Ground-state bootstrap of three planar rotors with antiferromagnetic coupling

The angles φⱼ have period 2π, and nⱼ = −i ∂/∂φⱼ has no cut-off. H = 0.5n₁² + n₂² + n₃² + V, with
  V = cos 2φ₁ + 6 cos(φ₁ − φ₃) + 6 cos(φ₂ − φ₃) − 4 cos 2φ₃.
Bound the ground energy E₀ on both sides.

Bounds are rounded outwards (lower ones down, upper ones up). Gaps and growth factors come from the printed numbers.

The ground state is invariant under (φ₁, φ₂, φ₃) → (−φ₁, −φ₂, −φ₃) and (φ₁, φ₂, φ₃) → (φ₁ + π, φ₂ + π, φ₃ + π). For an angle θ, write i[H, θ] = 2κm with [θ, m] = i, and V′ = i[m, V]. The stationarity of m sin tθ is the recursion 2κt⟨m cos tθ m⟩ = ⟨V′ sin tθ⟩ − ½κt³⟨cos tθ⟩. For instance, at t = 1:
  θ = 2φ₁: κ = 2, m = 0.5n₁, V′ = −sin 2φ₁ − 3 sin(φ₁ − φ₃)
    ⟨m cos θ m⟩ = −0.125 − 0.25⟨cos 2φ₁⟩ − 0.375⟨cos(φ₁ + φ₃)⟩ + 0.125⟨cos 4φ₁⟩ + 0.375⟨cos(3φ₁ − φ₃)⟩
  θ = φ₁ − φ₃: κ = 1.5, m = (n₁ − 2n₃)/3, V′ = (−2 sin 2φ₁ − 18 sin(φ₁ − φ₃) − 12 sin(φ₂ − φ₃) − 16 sin 2φ₃)/3
    ⟨m cos θ m⟩ = (−36 + 28⟨cos(φ₁ + φ₃)⟩ − 9⟨cos(φ₁ − φ₃)⟩ − 24⟨cos(φ₁ − φ₂)⟩ + 4⟨cos(3φ₁ − φ₃)⟩ + 36⟨cos(2φ₁ − 2φ₃)⟩ + 24⟨cos(φ₁ + φ₂ − 2φ₃)⟩ − 32⟨cos(φ₁ − 3φ₃)⟩)/36
  θ = φ₂ − φ₃: κ = 2, m = 0.5n₂ − 0.5n₃, V′ = −3 sin(φ₁ − φ₃) − 6 sin(φ₂ − φ₃) − 4 sin 2φ₃
    ⟨m cos θ m⟩ = −0.75 − 0.375⟨cos(φ₁ − φ₂)⟩ + 0.5⟨cos(φ₂ + φ₃)⟩ − 0.25⟨cos(φ₂ − φ₃)⟩ + 0.375⟨cos(φ₁ + φ₂ − 2φ₃)⟩ + 0.75⟨cos(2φ₂ − 2φ₃)⟩ − 0.5⟨cos(φ₂ − 3φ₃)⟩

For a real periodic F, H is the local energy ε = (H exp F)/exp F plus a positive form in the operators ∂ⱼ − ∂ⱼF. Take
  F = 0.1 cos 2φ₁ − 0.7 cos(φ₁ − φ₃) − 0.9 cos(φ₂ − φ₃) + 0.4 cos 2φ₃
  ∂₁F = −0.2 sin 2φ₁ + 0.7 sin(φ₁ − φ₃)
  ∂₂F = 0.9 sin(φ₂ − φ₃)
  ∂₃F = −0.7 sin(φ₁ − φ₃) − 0.9 sin(φ₂ − φ₃) − 0.8 sin 2φ₃
  ε = −1.5075 + 1.2 cos 2φ₁ + 0.63 cos(φ₁ + φ₃) + 4.95 cos(φ₁ − φ₃) − 0.63 cos(φ₁ − φ₂) + 0.72 cos(φ₂ + φ₃) + 4.2 cos(φ₂ − φ₃) − 2.4 cos 2φ₃ + 0.01 cos 4φ₁ − 0.07 cos(3φ₁ − φ₃) + 0.3675 cos(2φ₁ − 2φ₃) + 0.63 cos(φ₁ + φ₂ − 2φ₃) − 0.56 cos(φ₁ − 3φ₃) + 0.81 cos(2φ₂ − 2φ₃) − 0.72 cos(φ₂ − 3φ₃) + 0.32 cos 4φ₃
A sum of squares proves ε ≥ −11, so E₀ ≥ −11. With more harmonics,
  F = −0.04 cos 2φ₁ − 0.85 cos(φ₁ − φ₃) − 0.33 cos(φ₂ + φ₃) − 1.26 cos(φ₂ − φ₃) + 0.4 cos 2φ₃ − 0.07 cos(2φ₂ − 2φ₃) + 0.03 cos(φ₂ − 3φ₃)
  ε = −2.584075 + 0.92 cos 2φ₁ − 0.2805 cos(φ₁ + φ₂) + 0.646 cos(φ₁ + φ₃) + 4.725 cos(φ₁ − φ₃) − 1.071 cos(φ₁ − φ₂) + 0.112 cos 2φ₂ + 0.3648 cos(φ₂ + φ₃) + 3.3192 cos(φ₂ − φ₃) − 2.2488 cos 2φ₃ + 0.0016 cos 4φ₁ + 0.034 cos(3φ₁ − φ₃) + 0.541875 cos(2φ₁ − 2φ₃) + 1.071 cos(φ₁ + φ₂ − 2φ₃) − 0.68 cos(φ₁ − 3φ₃) + 0.0765 cos(φ₁ − φ₂ + 2φ₃) + 0.2805 cos(φ₁ − φ₂ − 2φ₃) − 0.119 cos(φ₁ − 2φ₂ + φ₃) + 0.1089 cos(2φ₂ + 2φ₃) + 1.0474 cos(2φ₂ − 2φ₃) − 0.264 cos(φ₂ + 3φ₃) − 0.708 cos(φ₂ − 3φ₃) + 0.3002 cos 4φ₃ + 0.119 cos(φ₁ + 2φ₂ − 3φ₃) − 0.0765 cos(φ₁ + φ₂ − 4φ₃) + 0.3528 cos(3φ₂ − 3φ₃) − 0.2632 cos(2φ₂ − 4φ₃) + 0.072 cos(φ₂ − 5φ₃) + 0.0196 cos(4φ₂ − 4φ₃) − 0.0168 cos(3φ₂ − 5φ₃) + 0.0045 cos(2φ₂ − 6φ₃)
Now ε ≥ −10.28, so E₀ ≥ −10.28.

At level L, an operator O combines products of up to L of V's exponentials, and of up to L − 1 with one nⱼ. Every state has ⟨O†O⟩ ≥ 0, and the ground state is stationary and has ⟨O†[H, O]⟩ ≥ 0 too. The least and greatest ⟨H⟩ that they allow bound E₀, by exactly checked semidefinite duals. The gap is from the lower bound to the best trial energy, relative to the zero-point energy, E₀ − min V ≈ 5.57.

L | operators | lower, from ⟨O†O⟩ alone | lower | upper | gap | seconds
1 | 12 | −10.03 | −9.91 | none | 0.087 | 0.08
2 | 64 | −9.468 | −9.443 | −7.75 | 0.0029 | 7

Trial states give E₀ ≤ −9.09 (a product state) and E₀ ≤ −9.427 (all |nⱼ| ≤ 9). With constraints left out at level 2:

restriction | lower | distance from the best trial energy grows by
no exponential multiplies an nⱼ | −9.527 | ×6.3
only multiples of one term's angle | −9.456 | ×1.8
no product of two exponentials | −9.490 | ×3.9
no new operator uses φ₁ − φ₃ | −9.458 | ×1.9
no new operator uses φ₂ − φ₃ | −9.57 | ×8.9

The constraints bound other means too. The last two columns are uncertified.

mean of | certified at level 2, with ⟨H⟩ ≤ the trial energy | an optimum of ⟨O†O⟩ ≥ 0 at level 1 | product state
cos(φ₁ − φ₃) | [−0.8205, −0.8140] | −0.81 | −0.79
cos(φ₂ − φ₃) | [−0.8159, −0.8087] | −0.81 | −0.79
cos 2φ₁ | [0.406, 0.440] | 0.38 | 0.53
cos 2φ₃ | [0.656, 0.682] | 0.69 | 0.74
n₁² | [0.703, 0.752] | 0.59 | 0.81
n₁n₂ | [−0.108, −0.071] | −0.085 | 0 within 10⁻⁴
n₃² | [1.516, 1.569] | 1.21 | 1.62

The mean of cos 2φ₁ is provably positive, so that term is frustrated.